Weighted clusters for the mixed-field Ising model on the plaquette square lattice, J = (1, −0.4), g = 0.6, h = 1

Spins 1/2 with Pauli matrices X, Y, Z sit on the infinite plaquette square lattice. Its 2D cell has four sites (A1 to A4), and A2(0,−1) is A2 shifted by (0,−1) cells. Each cell's eight bonds form two symmetry classes:
class 1, J₁ = 1: A1–A2, A1–A4, A2–A3, A3–A4 (making squares)
class 2, J₂ = −0.4: A1–A2(0,−1), A1–A4(−1,0), A2–A3(−1,0), A3–A4(0,1) (making squares)
H = Σ J ZᵢZⱼ − h Σ Xᵢ − g Σ Zᵢ counts each bond once, with g = 0.6 and h = 1. Bound the ground-state energy per site, e.

Bounds are rounded outwards (lower ones down, upper ones up). Gaps and percentages come from the printed numbers.

Let z₁, z₂ be the means of ⟨ZZ⟩ over each class, x that of ⟨X⟩ over the sites and m that of ⟨Z⟩ over the sites. Then e = z₁ − 0.4 z₂ − x − 0.6 m. A site's X term anticommutes with its half of its bonds plus its Z term, of norm 2. Their squares add, so e ≥ −√(1² + 2²) ≥ −2.2361.

Any state bounds e from above. These repeat a unit along the given cell vectors, perhaps with commuting or disjoint gates on top, so that interval arithmetic can evaluate them on the infinite lattice.
optimized unit | repeated by | e ≤
eight unentangled spins | (1,1) (1,−1) | −1.5867
eight spins with 16 commuting gates exp(−iθSᶻSᶻ), one a bond, in local axes | (1,1) (1,−1) | −1.5896
one 16-site cluster | (2,0) (0,2) | −1.5895
one 16-site cluster joined by three 4-site gates | (2,0) (0,2) | −1.5898

For Anderson's cluster bound, spread one cell's total couplings, 4 for z₁, −1.6 for z₂, −4 for x and −2.4 for m, over the matching terms in a cluster, to make an operator W. Averaged over its symmetry copies, ⟨W⟩ = 4e in the ground state, so e ≥ λ/4 for its lowest eigenvalue λ. The weights can be tuned, and other terms added with weights that cancel over equivalent places, since neither changes that average. These are five of 36 clusters tried with tuned weights, each the best trade-off of bound and simplicity in its size range, except III, picked as a weaker contrast:
I, A1 with its four neighbours and one further site: A1, A2, A4, A3, A2(0,−1), A4(−1,0)
II, a class-1 bond with four of its six neighbours and two further sites: A1, A2, A3(−1,0), A4(−1,0), A3, A4, A1(1,0), A2(1,0)
III, a class-2 bond with four of its six neighbours and two further sites: A1, A2(0,−1), A4(−1,0), A3(−1,−1), A4, A3(0,−1), A1(−1,0), A2(−1,−1)
IV, a class-1 bond with its six neighbours and two further sites: A1, A2, A3(−1,0), A4(−1,0), A3, A4, A1(0,1), A2(0,−1), A3(0,−1), A4(0,1)
V, a class-1 square with its eight neighbours: A1, A2, A3, A4, A1(1,0), A1(0,1), A2(1,0), A2(0,−1), A3(−1,0), A3(0,−1), A4(−1,0), A4(0,1)

The table has certified lower bounds on e, with the number of free weights in brackets. The gap is from a row's best bound to the best trial state's energy, relative to that energy's magnitude, 1.5898.
cluster | sites | bonds by class | equal weights | tuned weights | added pair terms | added three-site terms | gap | seconds
I | 6 | 4+2 | −1.7951 | −1.5965 (7) | −1.5954 (19) | −1.5953 (43) | 0.35% | 0.3
II | 8 | 6+4 | −1.6091 | −1.5925 (4) | −1.5922 (12) | −1.5922 (30) | 0.15% | 0.5
III | 8 | 4+6 | −1.6096 | −1.6026 (4) | −1.6021 (12) | −1.6020 (30) | 0.77% | 0.4
IV | 10 | 7+6 | −1.6170 | −1.5911 (14) | −1.5905 (81) | not run | 0.044% | 26
V | 12 | 8+8 | −1.6223 | −1.5907 (3) | −1.5902 (8) | not run | 0.025% | 5
On V, tuned weights close 97% of the gap from −1.6223 and added pair terms 1.5%. The 6 sites of I beat the 8 of III by 0.0067.

Number the sites of II from 1 to 8. Each row's terms share its weight evenly.
for | terms | equal weight | mean in a ground state of that W | tuned weight
z₁ | 1–2, 5–6 | 4/3 | −0.883 | 1.9
z₁ | 1–6, 2–5 | 4/3 | −0.882 | 1.9
z₁ | 3–4, 7–8 | 4/3 | −0.734 | 0.2
z₂ | 1–4, 2–3, 5–8, 6–7 | −1.6 | 0.784 | −1.6
x | 1, 2, 5, 6 | −2 | 0.338 | −3.3
x | 3, 4, 7, 8 | −2 | 0.533 | −0.7
m | 1, 2, 5, 6 | −1.2 | 0.022 | −2.1
m | 3, 4, 7, 8 | −1.2 | 0.067 | −0.3
Equal weights let x be 0.338 on site 1 but 0.533 on the equivalent site 3. Tuning gives these two terms the weights −0.83 and −0.18, and both means become 0.400 in a mixture of the tuned W's lowest states. With these rounded weights, interval Cholesky factorization proves W ≥ −6.3700, so e ≥ −1.5925.

The best lower bound is the table's entry for V with added pair terms, whose certificate isn't printed. So −1.5902 ≤ e ≤ −1.5898. Diagonalizing 16 sites with periods (2,0) (0,2) gives an uncertified −1.5899.

Retuning cluster IV, without added terms, at other values of h gives these bounds, beside its uncertified means:
h | e ≥ | z₁ | z₂ | x | m
0.25 | −1.4118 | −0.99 | 0.99 | 0.09 | 0.002
0.5 | −1.4471 | −0.96 | 0.96 | 0.19 | 0.01
0.75 | −1.5064 | −0.92 | 0.91 | 0.29 | 0.02
1.25 | −1.7037 | −0.74 | 0.73 | 0.51 | 0.05
1.5 | −1.8491 | −0.59 | 0.57 | 0.65 | 0.08
2 | −2.2321 | −0.34 | 0.29 | 0.85 | 0.12
Used as a trial state at another h, the original ground state has energy e + (−x)(h − 1), which can't be below that row's bound. Since e ≤ −1.5898, h = 1.25 gives x ≤ (−1.7037 + 1.5898)/(−0.25) ≤ 0.456 and h = 0.75 gives x ≥ (−1.5064 + 1.5898)/0.25 ≥ 0.333.